The three lowest ¹D levels of He, with the repulsion screened at κ = 0.4

Two electrons move in continuous space around a fixed nucleus of charge 2. In atomic units,
H = p₁²/2 + p₂²/2 − 2/r₁ − 2/r₂ + exp(−0.4r₁₂)/r₁₂.
The ¹D sector has L = 2, even parity and symmetry in the positions of 1 and 2. Its continuum starts at E∞ = −2, the 1s energy of He⁺. Enclose its lowest levels E₁ ≤ E₂ ≤ E₃, relative to the binding energies Bₖ = E∞ − Eₖ, taking the bound on E₄ from a homotopy.

Bounds and the final ranges are rounded outwards (lower ends down, upper ends up), but Ritz values along the path to the nearest. Gaps, shortfalls and margins come from the printed numbers, unless stated otherwise.

The start. Dropping exp(−0.4r₁₂)/r₁₂ leaves the hydrogenic H(0), whose lowest ¹D levels are at least −2.22223 (1s3d), −2.12500 (1s4d), −2.08000 (1s5d), −2.05556 (1s6d), −2.04082 (1s7d), −2.03125 (1s8d), −2.02470 (1s9d), −2.02000 (1s10d), −2.01653 (1s11d) and −2.01389 (1s12d).

The homotopy. H(t) = H(0) + t × exp(−0.4r₁₂)/r₁₂ increases with t, so a lower bound on a level holds for all later t. Each step picks a t at which level j is still under the known bound ρ on level j + 1, and bounds level j by Temple's inequality, Eⱼ ≥ ⟨H⟩ − σ²/(ρ − ⟨H⟩), for a function of 170 terms with variance σ². It starts from H(0)'s level 7, and rounds each bound down:
t | known | ⟨H(t)⟩ | σ² | new
1 | E₇ ≥ −2.0247 | −2.029565 | 2.76e-7 | E₆ ≥ −2.02963
1 | E₆ ≥ −2.02963 | −2.037129 | 9.07e-6 | E₅ ≥ −2.03834
1 | E₅ ≥ −2.03834 | −2.048121 | 3.40e-5 | E₄ ≥ −2.0516
So the index falls from 7 to 4, and that level's Ritz value at t = 1 is −2.05157.

The lowest Ritz values along the path, in the homotopy's space of 170 terms:
t | E₁ | E₂ | E₃ | E₄ | E₅
0 | −2.22222 | −2.12500 | −2.08000 | −2.05556 | −2.04082
0.25 | −2.21132 | −2.12097 | −2.07802 | −2.05443 | −2.04011
0.5 | −2.20202 | −2.11737 | −2.07622 | −2.05340 | −2.03946
0.75 | −2.19401 | −2.11414 | −2.07458 | −2.05245 | −2.03886
1 | −2.18707 | −2.11124 | −2.07309 | −2.05157 | −2.03831

Temple and Lehmann. Take the bound on E₄ as ρ = −2.0516. No level lies between E₃ and ρ, so (H − E₃)(H + 2.0516) ≥ 0. Any ψ with ⟨H⟩ < −2.0516 and variance σ² then gives E₃ ≥ ⟨H⟩ − σ²/(−2.0516 − ⟨H⟩). Temple's bound uses the third Rayleigh–Ritz function, and Lehmann's the function that maximizes the right-hand side, among
ψ = [w₂²P(Ω) + w₁w₂P(Ω − 2) + w₁²P(Ω − 4)] exp(−2r₁ − 0.34r₂) + [w₂²P(Ω − 2) + w₁w₂P(Ω − 3)] exp(−2r₁ − 2r₂) + (1 ↔ 2),
where wⱼ = xⱼ + iyⱼ, and each P(n) is any polynomial of degree n in r₁, r₂, r₁₂ (absent for n < 0). The table gives the Ritz upper bound, that function's variance, the two lower bounds, and the gap from Lehmann to Ritz.
Ω | terms | Ritz | σ² | Temple | Lehmann | gap/B₃ | seconds
1 | 4 | −0.138 | 1.36 | – | – | – | 0.02
2 | 12 | −2.072 | 4.15e-4 | −2.093 | −2.086 | 0.19 | 0.06
3 | 29 | −2.0728 | 4.10e-4 | −2.093 | −2.0748 | 0.027 | 0.1
4 | 59 | −2.07303 | 1.06e-4 | −2.0780 | −2.07321 | 0.0025 | 0.2
5 | 107 | −2.073081 | 1.42e-5 | −2.07375 | −2.073118 | 5.1e-4 | 0.8
6 | 177 | −2.0730860 | 1.32e-6 | −2.073148 | −2.0730951 | 1.2e-4 | 2
Up to Ω = 1 the Ritz value exceeds −2.0516, so no lower bound is given. Interval arithmetic certifies −2.0730951 ≤ E₃ ≤ −2.0730860, and the upper bound gives the scale B₃ ≈ 0.07309.

A certificate of 10 terms:
ψ = (1 + 0.0085r₁₂ − 0.036r₂² + 0.0000028r₁r₁₂ − 0.00068r₁₂² + 0.0021r₂³ + 0.000016r₁₂³) w₂² exp(−2r₁ − 0.34r₂) + (−0.91r₂ − 0.35r₁ + 1.1r₁₂) w₂² exp(−2r₁ − 2r₂) + (1 ↔ 2)
has ⟨H⟩ ≈ −2.06896 and σ² ≈ 1.08e-4. Subtracting 1.08e-4/0.01736 gives E₃ ≥ −2.0752, which is 0.029 B₃ short of the upper bound. Refitting without each term in turn, with unrounded coefficients, multiplies the shortfall by 8.9, 1.1, 14, 1.0, 1.0, 17, 1.0, 1.1, 1.1, 1.4.

Uncertified moments of three trial functions for E₃, where a cusp is the mean logarithmic slope of ψ at contact:
function | Ritz, Ω = 2 | Lehmann, Ω = 2 | Ritz, Ω = 6
⟨r₁⟩ = ⟨r₂⟩ | 10.65 | 10.99 | 9.857
⟨r₁₂⟩ | 20.57 | 21.25 | 18.98
⟨1/r₁₂⟩ | 0.06618 | 0.05672 | 0.07176
cusp in r₁ (Kato's value: −2) | −2.000 | −2.000 | −2.000

Level 2. The lower bound on E₃, rounded down, now serves as ρ = −2.0731, with
ψ = [w₂²P(Ω) + w₁w₂P(Ω − 2) + w₁²P(Ω − 4)] exp(−2r₁ − 0.42r₂) + [w₂²P(Ω − 2) + w₁w₂P(Ω − 3)] exp(−2r₁ − 2r₂) + (1 ↔ 2).
Ω | terms | Ritz | σ² | Temple | Lehmann | gap/B₂ | seconds
1 | 4 | −2.110 | 8.55e-4 | −2.134 | −2.132 | 0.20 | 0.03
2 | 12 | −2.1107 | 8.10e-4 | −2.133 | −2.1148 | 0.037 | 0.1
3 | 29 | −2.11115 | 2.41e-4 | −2.1175 | −2.11172 | 0.0051 | 0.1
4 | 59 | −2.111234 | 3.38e-5 | −2.11213 | −2.111268 | 3.1e-4 | 0.2
5 | 107 | −2.11124118 | 3.313e-6 | −2.111329 | −2.111257 | 1.4e-4 | 0.5
6 | 177 | −2.11124161 | 2.48e-7 | −2.1112482 | −2.1112443 | 2.4e-5 | 3
At Ω = 2, by the unrounded values, Lehmann gives up about 0.0051 in ⟨H⟩ to cut σ² from 8.10e-4 to 2.97e-4. So −2.1112443 ≤ E₂ ≤ −2.11124161, and the upper bound gives the scale B₂ ≈ 0.1112.

A certificate of 9 terms:
ψ = (1 − 0.601r₂ + 0.0108r₁₂ + 0.158r₂² − 0.0009r₁₂² − 0.0112r₂³ + 0.0000231r₁₂³) w₂² exp(−2r₁ − 0.42r₂) + (−0.457 − 1.87r₂) w₂² exp(−2r₁ − 2r₂) + (1 ↔ 2)
has ⟨H⟩ ≈ −2.089876 and σ² ≈ 3.666e-4. Subtracting 3.666e-4/0.016776 gives E₂ ≥ −2.11173, which is 0.0044 B₂ short of the upper bound. Refitted without each term in turn, the shortfall grows by factors of 1.5, 2.4, 1.0, 3.9, 1.0, 6.9, 1.0, 1.0, 1.2.

What mattered for E₂. With the space at Ω = 5 restricted in one way at a time, the unrounded bounds lie this far from the unrounded Ritz value at Ω = 6, in units of B₂:
restriction | terms | Ritz above | Lehmann below
full space | 107 | 3.9e-6 | 1.3e-4
without exp(−2r₁ − 2r₂) | 80 | 1.4e-4 | 2.2e-4
no r₁₂ in P | 48 | 5.3e-4 | 2.9e-4
even powers of r₁₂ in P | 68 | 9.7e-5 | 2.2e-4
P linear in r₁₂ | 78 | 1.9e-5 | 2.0e-4
P quadratic in r₁₂ | 95 | 4.4e-6 | 1.5e-4
only the factor w₂² | 76 | 8.5e-5 | 1.8e-4

Level 1. The lower bound on E₂, rounded down, now serves as ρ = −2.1113, with
ψ = [w₂²P(Ω) + w₁w₂P(Ω − 2) + w₁²P(Ω − 4)] exp(−2r₁ − 0.95r₂) + [w₂²P(Ω − 2) + w₁w₂P(Ω − 3)] exp(−2r₁ − 2r₂) + (1 ↔ 2).
Ω | terms | Ritz | σ² | Temple | Lehmann | gap/B₁ | seconds
0 | 1 | −2.07 | 0.0633 | – | – | – | 0.01
1 | 4 | −2.169 | 0.00962 | −2.34 | −2.262 | 0.50 | 0.01
2 | 12 | −2.1850 | 0.00207 | −2.214 | −2.1904 | 0.029 | 0.04
3 | 29 | −2.18691 | 2.61e-4 | −2.1904 | −2.18727 | 0.0019 | 0.1
4 | 59 | −2.187063 | 2.09e-5 | −2.18734 | −2.187084 | 1.1e-4 | 0.2
5 | 107 | −2.1870716 | 1.19e-6 | −2.187088 | −2.1870729 | 6.9e-6 | 0.7
6 | 177 | −2.18707200 | 6.31e-8 | −2.18707284 | −2.18707212 | 6.4e-7 | 2
Up to Ω = 0 the Ritz value exceeds −2.1113, so no lower bound is given. At Ω = 2, by the unrounded values, Lehmann gives up about 0.0018 in ⟨H⟩ to cut σ² from 0.00207 to 5.15e-4. So −2.18707212 ≤ E₁ ≤ −2.18707200, and the upper bound gives the scale B₁ ≈ 0.1871.

A certificate of 8 terms:
ψ = (r₂ − 0.21r₁r₂ + 0.2r₁r₁₂ + 0.037r₂³ + 0.031r₁r₂r₁₂ − 0.03r₁r₁₂²) w₂² exp(−2r₁ − 0.95r₂) + (−0.11) w₁w₂ exp(−2r₁ − 0.95r₂) + (0.95) w₂² exp(−2r₁ − 2r₂) + (1 ↔ 2)
has ⟨H⟩ ≈ −2.18513 and σ² ≈ 3.43e-4. Subtracting 3.43e-4/0.07383 gives E₁ ≥ −2.1898, which is 0.015 B₁ short of the upper bound. Refitted without each term in turn, the shortfall grows by factors of 14, 3.3, 3.2, 21, 1.8, 1.8, 1.5, 2.6.

Where the slack in E₁ is. By quadrature, each range of the larger distance holds these shares of the Ritz function's probability and variance:
max(r₁, r₂) | probability at Ω = 5 | σ² at Ω = 2 | σ² at Ω = 5
below 0.2 | < 0.1% | 0.1% | 0.8%
0.2 to 1 | < 0.1% | 47.3% | 55.4%
1 to 6 | 46.9% | 42.8% | 35.4%
6 to 20 | 53.1% | 9.8% | 7.5%
above 20 | < 0.1% | < 0.1% | 0.9%

What the starting level buys:
start at t = 0 | steps in t | E₄ ≥ | margin over E₃'s upper bound, in B₃
E₄ ≥ −2.05556 | none | −2.05556 | 0.24
E₅ ≥ −2.04082 | 1 | −2.05163 | 0.29
E₆ ≥ −2.03125 | 1, 1 | −2.05161 | 0.29
E₇ ≥ −2.0247 | 1, 1, 1 | −2.0516 | 0.29
E₈ ≥ −2.02 | 1, 1, 1, 1 | −2.0516 | 0.29
E₉ ≥ −2.01653 | 1, 1, 1, 1, 1 | −2.0516 | 0.29
E₁₀ ≥ −2.01389 | 1, 1, 1, 1, 1, 1 | −2.0516 | 0.29

What follows. One unit of energy is about 27.211 eV, and the approximate values come from the lower ends. The last 2 columns show how far each lower bound falls short of the best upper one, divided by that level's scale.
k | Bₖ | ≈ Bₖ in eV | H(0) | Lehmann
1 | 0.18707200 to 0.18707212 | 5.09 | 0.19 | 6.4e-7
2 | 0.11124161 to 0.11124430 | 3.03 | 0.12 | 2.4e-5
3 | 0.0730860 to 0.0730951 | 1.99 | 0.095 | 1.2e-4
The fourth ¹D level is bound by at most 0.052.